A Delsarte–Yudin test of the harmonic frame {0, 1, 3, 11, 20} modulo 24 as a ground state of (1 − r²)⁵ on ℂP⁴

N = 24 pure states of a system with 5 levels act as classical particles. Unit vectors x and y have the distance r = √(1 − |⟨x,y⟩|²). The energy E sums (1 − r²)⁵ over all 276 pairs, and E₀ is its minimum. The candidate is the states with amplitudes ω^(ja)/√5, where ω = exp(2πi/24), a runs over 0, 1, 3, 11, 20, and j = 0, …, 23.

Bounds are rounded outwards (lower ones down, upper ones up). Unlike other decimals, differences from a bound (also as percentages) use its printed value.

Among the a, the differences 1, 2, …, 12 modulo 24 occur 1, 1, 1, 1, 1, 0, 1, 1, 1, 1, 1, 0 times. So |Σ ω^(ja)|² = 5, 5, 5, 1, 5, 5, 5, 1, 5, 5, 5, 1 for j = 1, …, 12, and dividing by 25 gives the squared overlaps.

With t = |⟨x,y⟩|², a pair has f(t) = t⁵. The zonal polynomials of ℂP⁴ are P₁ = (5t − 1)/4, P₂ = (21t² − 12t + 1)/10, P₃ = (84t³ − 84t² + 21t − 1)/20, … Decimals are calculated from unrounded values, and then rounded.
t | partners n | f | P₁ | P₂ | P₃
1/25 | 5 | 1/9765625 | −1/5 | 173/3125 | −1129/78125
1/5 | 18 | 1/3125 | 0 | −7/125 | 16/625
So E/N = ½ Σ n f = 11251/3906250. The candidate's structure factors S_k = 1 + Σ n P_k are S₁ = 0, S₂ = 168/625, S₃ = 21696/15625, so it's a 1-design. Any configuration's S_k are sums of squares, and for h = Σ c_k P_k,
2E/N = 24c₀ − h(1) + Σ n (f − h) + Σ_(k≥1) c_k S_k.
A bound needs h ≤ f and c₁, c₂, … ≥ 0.

Interpolating f at its own 1/25, 1/25, 1/5, 1/5 gives Newton coefficients 1/9765625, 1/78125, 194/15625, 98/625, and h = 1057/390625 + (74782/2734375) P₁ + (3916/65625) P₂ + (14/375) P₃. It proves E₀/N ≥ −0.03106, and misses the candidate by (c₂S₂ + c₃S₃)/2 ≈ 0.0339.

With S₁ = 0 the 23 partners have the mean t = 19/115, so Jensen's inequality suggests a tangent nearby. At t = 1/6, f = 1/7776 and f′ = 5/1296, so the tangent is h = 1/3888 + (1/324) P₁. The slack f − h = (1/108)(t − 1/6)²(2 + 9t + 36t² + 108t³) is nonnegative on [0, 1). Hence E₀/N ≥ (24c₀ − h(1))/2 = (24 × 1/3888 − 13/3888)/2, and
0.00141 ≤ E₀/N ≤ 0.00289.

These bounds differ by 0.00148, which is 51% of the upper bound. Of the slack, 61.4% comes from t = 1/25 and 38.6% from t = 1/5. The candidate is not a ground state: numerical descent reaches a verified E/N ≤ 0.00147, which is below the candidate's E/N by 0.00141, or 95% of the gap. So 0.00141 ≤ E₀/N ≤ 0.00147.